A particle in an octomino

· A · · · ·
· B C D E F
G H · · · ·

A to H are unit squares. Bound the lowest eigenvalue λ of the continuum −∇² in the lettered region, with ψ = 0 on its walls. Then bound the probabilities of some well-occupied squares.

Bounds, including those on probabilities, are rounded outwards (lower ones down, upper ones up). Gaps and the probabilities' ranges come from the printed bounds.

Enlarging the region lowers λ, so the enclosing 6×3 box gives λ ≥ π²(1/36 + 1/9) ≥ 1.370. Rounding it into a disc of the same area 8 also lowers it (Faber–Krahn), so λ ≥ 2.4048²π/8 ≥ 2.271. Along a wall-to-wall chord of length ℓ, the kinetic energy is at least π²/ℓ² per unit probability. Summed over the axis-parallel chords through a point, 1/ℓ² is 1/25 + 1/9 = 34/225 in B; 1/9 + 1/4 = 13/36 in H; 1/25 + 1 = 26/25 in C, D, E and F; 1/9 + 1 = 10/9 in A; 1/4 + 1 = 5/4 in G. So λ ≥ 34π²/225 ≥ 1.491.

The inscribed 5×1 rectangle BCDEF gives λ ≤ 26π²/25 ≤ 10.27. A better trial state mixes the normalized ground states of three rectangles, each extended by zero: u₁ on BCDEF (5×1, level 10.27), u₂ on ABH (1×3, level 10.97) and u₃ on GH (2×1, level 12.34). Where they overlap, (∫uᵢuⱼ, ∫∇uᵢ·∇uⱼ) is (0.124, 0.187) for u₁u₂; (0.214, 0.767) for u₂u₃. These are rounded to the safe side, and ψ = 10u₁ + 9u₂ + 4u₃ has ∫ψ² ≥ 234.728 and ∫|∇ψ|² ≤ 2201.894, so λ ≤ 9.381.

Hersch's method gives each shared edge its own number p, and adds p∫ψ² over that edge to the energy on one side and −p∫ψ² on the other, which changes nothing in total. Each square then separates into intervals with these Robin coefficients at their ends (∞ at walls), and λ is at least the lowest square's level. The table gives each interval's two coefficients and its ground state, with rounded constants and coordinates measured within the square, and adds up the exact levels, each rounded down.

square | x ends: ground state | y ends: ground state | level ≥
A | (∞, ∞): sin(πx) | (−1.9, ∞): sinh(1.80(1−y)) | 9.86 − 3.24 = 6.62
B | (∞, 1.8): sin(2.25x) | (0.4, 1.9): cos(1.28y − 0.30) | 5.04 + 1.63 = 6.67
C | (−1.8, 1.8): exp(−1.8x) | (∞, ∞): sin(πy) | −3.24 + 9.86 = 6.62
D | (−1.8, 1.8): exp(−1.8x) | (∞, ∞): sin(πy) | −3.24 + 9.86 = 6.62
E | (−1.8, 1.9): sinh(1.80(1−x) + 1.8) | (∞, ∞): sin(πy) | −3.24 + 9.86 = 6.62
F | (−1.9, ∞): sinh(1.80(1−x)) | (∞, ∞): sin(πy) | −3.24 + 9.86 = 6.62
G | (∞, −1.9): sinh(1.80x) | (∞, ∞): sin(πy) | −3.24 + 9.86 = 6.62
H | (1.9, ∞): sin(2.27(1−x)) | (∞, −0.4): sin(1.26y) | 5.14 + 1.59 = 6.73

Hence λ ≥ 6.62, set by A, C, D, E, F and G. Subdividing tightens this. Each row below uses the optimal p on its grid for the lower bound, and Rayleigh–Ritz with piecewise biquadratic functions for the upper one. Graded parts grow as 1:3:5:… from both ends.

parts per side | numbers p | functions | lower | upper | gap/upper | time
1 | 7 | 15 | 6.68 | 7.96 | 16% | 8 ms
2 equal | 46 | 93 | 7.02 | 7.83 | 10% | 10 ms
4 equal | 220 | 441 | 7.36 | 7.75 | 5.0% | 30 ms
8 equal | 952 | 1905 | 7.54 | 7.72 | 2.3% | 0.1 s
8 graded | 952 | 1905 | 7.619 | 7.702 | 1.1% | 0.1 s
16 graded | 3952 | 7905 | 7.675 | 7.699 | 0.31% | 0.5 s

The certificate's 6.62 closes 80% of the gap between Faber–Krahn's 2.271 and the upper bound 7.699.

Add a potential ±v where the ground state has probability P. As a trial state it gives λ(±v) ≤ λ ± vP, so with λ ≤ 7.699, Hersch's lower bounds on λ(+v) and λ(−v) confine P.

place | v | λ(+v) ≥ | λ(−v) ≥ | proved range of P | best trial state
B | 1 | 8.190 | 7.074 | 49.1% to 62.5% | 56.0%
H | 1 | 7.835 | 7.423 | 13.6% to 27.6% | 20.2%
C | 2 | 7.885 | 7.299 | 9.3% to 20.0% | 14.0%
A | 2 | 7.761 | 7.504 | 3.1% to 9.8% | 6.1%